At which order in the interaction does each density-matrix bound fail? GaCl, (10e, 8o)

The bond length is set to 2.22 Å. H is the Coulomb Hamiltonian of 10 electrons in the 8 active orbitals of a ¹A₁ CASSCF/cc-pVDZ solution, with 19 inner orbitals (10 a₁, 1 a₂, 4 b₁, 4 b₂) kept full. The orbitals listed are the canonical Hartree–Fock orbitals of this H. This finite model is defined by its integrals in double precision, and its lower bounds say nothing about the continuum.

Orbitals (C2v labels; main atomic weights):
1 (a₁): Cl 3sσ
2 (a₁): σ; Cl 3p 60%, Ga 4s 34%
3 (b₁), 4 (b₂): Cl 3pπ
5 (a₁): σ*; Ga 4s 55%, Cl 3p 24%
6 (b₁), 7 (b₂): Ga 4pπ
8 (a₁): σ*; Ga 4p 44%, Cl 3p 12%, non-valence 34%

The determinant Φ with occupations |22222000⟩ lies at −2382.7928 hartree. E is H's lowest singlet eigenvalue, in millihartree (mEh) from there, and −E will be called the correlation energy. Now let F be Φ's Fock operator and H(λ) = F + λ(H − F), with integrals again in double precision. E(λ) is its lowest singlet eigenvalue minus ⟨Φ|H(λ)|Φ⟩. How do the lower bounds on E(λ)/λ² depend on λ?

Energy bounds are rounded outwards (lower ones down, upper ones up). The gaps and percentages that follow come from the printed numbers, and are rounded up where marked ≤.

⟨H⟩ is linear in the one- and two-electron density matrices (the moments), so its minimum under conditions that every state obeys is a lower bound, here certified in interval arithmetic. The minimizing moments are called the optimum. With annihilators a, occupations n = a†a and their total N, ⟨B†B⟩ ≥ 0 for any linear combination B of monomials aa (D), a†a† (Q) or a†a (G). For aaa (T1) or a†aa (T2), the three-electron terms cancel in ⟨B†B + BB†⟩ ≥ 0. The moments are spin-invariant, and obey the sum rules ⟨X(N − 10)⟩ = ⟨XS_z⟩ = 0 for X = 1 or a†a.

The orbital energies are −1060, −539, −440, −440, −352, 110, 110, 442 mEh. As λ → 0, E/λ² tends to the MP2 energy. In it, moving electrons i,j → a,b gives −c(x² + y² − xy)/Δ, with the repulsion integrals x = (i,a|j,b) and y = (i,b|j,a), the rise Δ in orbital energies, and c = 1, 2 or 4 orderings of the indices. The largest terms are:
5,5 → 7,7: (5,7|5,7) = 57, so −57²/924 = −3.5
5,5 → 6,6: (5,6|5,6) = 57, so −57²/924 = −3.5
2,2 → 8,8: (2,8|2,8) = 78, so −78²/1962 = −3.1
2,5 → 7,7: (2,7|5,7) = −36, so −2×36²/1111 = −2.3
2,5 → 6,6: (2,6|5,6) = −36, so −2×36²/1111 = −2.3
5,5 → 8,8: (5,8|5,8) = 50, so −50²/1588 = −1.6
2,3 → 6,8: (2,6|3,8) = −2 and (2,8|3,6) = −23, so −4×(2² + 23² − 2×23)/1531 = −1.3
From unrounded integrals, all terms add up to −26.23 (uncertified).

Bounds on E/λ², from above by the numerically exact full-CI state Ψ, with each gap as a share of that correlation energy. Pauli caps each spin orbital at one electron, and – was not solved.
λ | weight of Φ | upper | D+Pauli | DQ | DG | DQG | DQG+T1 | DQG+T1+T2
1/32 | 0.99998 | −26.484 | −71569 (270135%) | −79.3 (199%) | −31.59 (19%) | −27.332 (3.2%) | −26.895 (1.6%) | –
1/16 | 0.99991 | −26.748 | −36107 (134890%) | −79.0 (195%) | −31.91 (19%) | −27.605 (3.2%) | −27.161 (1.5%) | –
1/8 | 0.9996 | −27.3017 | −18349 (67108%) | −78.5 (188%) | −32.60 (19%) | −28.183 (3.2%) | −27.723 (1.5%) | −27.3019 (≤ 0.00074%)
1/4 | 0.9984 | −28.5182 | −9438 (32995%) | −78.2 (174%) | −34.20 (20%) | −29.481 (3.4%) | −28.977 (1.6%) | −28.5192 (0.0035%)
1/2 | 0.9920 | −31.4651 | −5031 (15889%) | −80.4 (156%) | −38.34 (22%) | −32.733 (4.0%) | −32.101 (2.0%) | −31.4715 (0.020%)
1 | 0.945 | −40.3490 | −3174 (7766%) | −122.4 (203%) | −52.48 (30%) | −43.42 (7.6%) | −41.849 (3.7%) | −40.4090 (0.15%)
2 | 0.367 | −80.20 | −2062 (2471%) | −424 (429%) | −144.3 (80%) | −98.77 (23%) | −90.63 (13%) | −84.02 (4.8%)
−1/2 | 0.9959 | −23.1279 | −9718 (41919%) | −98.0 (324%) | −29.21 (26%) | −24.663 (6.6%) | −23.954 (3.6%) | −23.1438 (0.069%)
−1 | 0.713 | −30.53 | −5852 (19068%) | −356 (1066%) | −113.9 (273%) | −59.4 (95%) | −56.4 (85%) | −35.89 (18%)
seconds at λ = 1 | – | – | 0.1 | 0.2 | 0.3 | 0.3 | 0.7 | 3.6

If a gap in E goes as λᵖ, then doubling λ multiplies the gap in E/λ² by 2ᵖ⁻².
conditions | λ | p
D+Pauli | 1/32 to 1/16 | 2 + log₂(36080.252/71542.516) = 1.0
DQ | 1/32 to 1/16 | 2 + log₂(52.252/52.816) = 2.0
DG | 1/32 to 1/16 | 2 + log₂(5.162/5.106) = 2.0
DQG | 1/32 to 1/16 | 2 + log₂(0.857/0.848) = 2.0
DQG+T1 | 1/32 to 1/16 | 2 + log₂(0.413/0.411) = 2.0
DQG+T1+T2 | 1/2 to 1 | 2 + log₂(0.0600/0.0064) = 5.2
To judge by these couplings: D+Pauli fails already at first order; DQ, DG, DQG and DQG+T1 get the second-order (MP2) term wrong; DQG+T1+T2 has an error that falls much faster than λ².

An eigenvalue is the least value of a condition's mean square over B with coefficients of norm 1. These are uncertified, like the moments below (– if above −10⁻⁵).
λ | 1/8 | 1/4 | 1/2 | 1 | 2 | −1/2 | −1
G at the DQ optimum | −0.0045 | −0.018 | −0.071 | −0.59 | −2.0 | −0.11 | −1.1
T1 at the DQG optimum | −0.00002 | −0.00009 | −0.00042 | −0.0029 | −0.095 | −0.00029 | −0.018
T2 at the DQG optimum | −0.00003 | −0.00011 | −0.00057 | −0.0045 | −0.091 | −0.00041 | −0.084

At λ = 1/4, the DQ optimum violates G, for example on orbital 8 [σ*]. For B = a†₈↑a₈↓, B†B = (1−n₈↑)n₈↓ = n₈↓ − n₈↑n₈↓ has the mean 0.0001 in Ψ, but −0.0006 in that optimum.

At λ = 1/4, the DQG optimum violates T1, for example on orbitals 2 [σ], 5 [σ*] and 6, 7 [Ga 4pπ]. Take B₁ = a₇↑a₆↑a₂↑ and B₂ = a₇↑a₆↑a₅↑ (braces are anticommutators).
rounded mean of | Ψ | DQG
{B₁†, B₁} = n₂↑n₆↑n₇↑ + (1−n₂↑)(1−n₆↑)(1−n₇↑) = 1 − n₂↑ − n₆↑ − n₇↑ + n₂↑n₆↑ + n₂↑n₇↑ + n₆↑n₇↑ | 0.000163 | 0.000149
{B₂†, B₂} = n₅↑n₆↑n₇↑ + (1−n₅↑)(1−n₆↑)(1−n₇↑) | 0.000121 | 0.000054
{B₁†, B₂} = [n₆↑n₇↑ − (1−n₆↑)(1−n₇↑)]a†₂↑a₅↑ = −(1 − n₆↑ − n₇↑)a†₂↑a₅↑ | 0.000104 | 0.000119
In the last column the cross term's size exceeds the Cauchy–Schwarz limit √(0.000149×0.000054) = 0.000090. For B = B₁ − B₂, ⟨B†B + BB†⟩ = 0.000149 + 0.000054 − 2×0.000119 = −0.000035, against 0.000076 in Ψ.

At λ = 1/4, the DQG optimum violates T2, for example on orbitals 2 [σ] and 5, 8 [σ*]. Take B₁ = a†₈↓a₈↑a₂↑ and B₂ = a†₈↓a₈↑a₅↑.
rounded mean of | Ψ | DQG
{B₁†, B₁} = n₂↑n₈↑(1−n₈↓) + (1−n₂↑)(1−n₈↑)n₈↓ = n₈↓ + n₂↑n₈↑ − n₂↑n₈↓ − n₈↑n₈↓ | 0.000067 | 0.000049
{B₂†, B₂} = n₅↑n₈↑(1−n₈↓) + (1−n₅↑)(1−n₈↑)n₈↓ | 0.000059 | 0.000007
{B₁†, B₂} = [n₈↑(1−n₈↓) − (1−n₈↑)n₈↓]a†₂↑a₅↑ = (n₈↑ − n₈↓)a†₂↑a₅↑ | −0.000057 | −0.000055
In the last column the cross term's size exceeds the Cauchy–Schwarz limit √(0.000049×0.000007) = 0.000019. For B = B₁ + B₂, ⟨B†B + BB†⟩ = 0.000049 + 0.000007 − 2×0.000055 = −0.000054, against 0.000012 in Ψ.

At λ = 2, the DQ optimum violates G, for example on orbitals 3, 4 [Cl 3pπ] and 6, 7 [Ga 4pπ]. Take B₁ = a†₄↓a₇↓ and B₂ = a†₃↑a₆↑.
rounded mean of | Ψ | DQ
B₁†B₁ = (1−n₄↓)n₇↓ = n₇↓ − n₄↓n₇↓ | 0.077 | −0.101
B₂†B₂ = (1−n₃↑)n₆↑ = n₆↑ − n₃↑n₆↑ | 0.077 | −0.101
B₁†B₂ = a†₇↓a₄↓a†₃↑a₆↑ = −a†₃↑a†₇↓a₆↑a₄↓ | 0.043 | −0.798
The last column's −0.101 for B₁ is already impossible, and the cross term makes it worse. For B = B₁ + B₂, ⟨B†B⟩ = −0.101 − 0.101 − 2×0.798 = −1.798, against 0.240 in Ψ.

At λ = −1, the DG optimum violates Q, for example on orbitals 3 [Cl 3pπ] and 6 [Ga 4pπ]. For B = a†₃↑a†₆↑, B†B = (1−n₃↑)(1−n₆↑) = 1 − n₃↑ − n₆↑ + n₃↑n₆↑ has the rounded mean 0.000 in Ψ, but −0.080 in that optimum.

The DQ gap is 6.8 times the DG gap with repulsion (λ = 1), and 3.9 times it with attraction (λ = −1).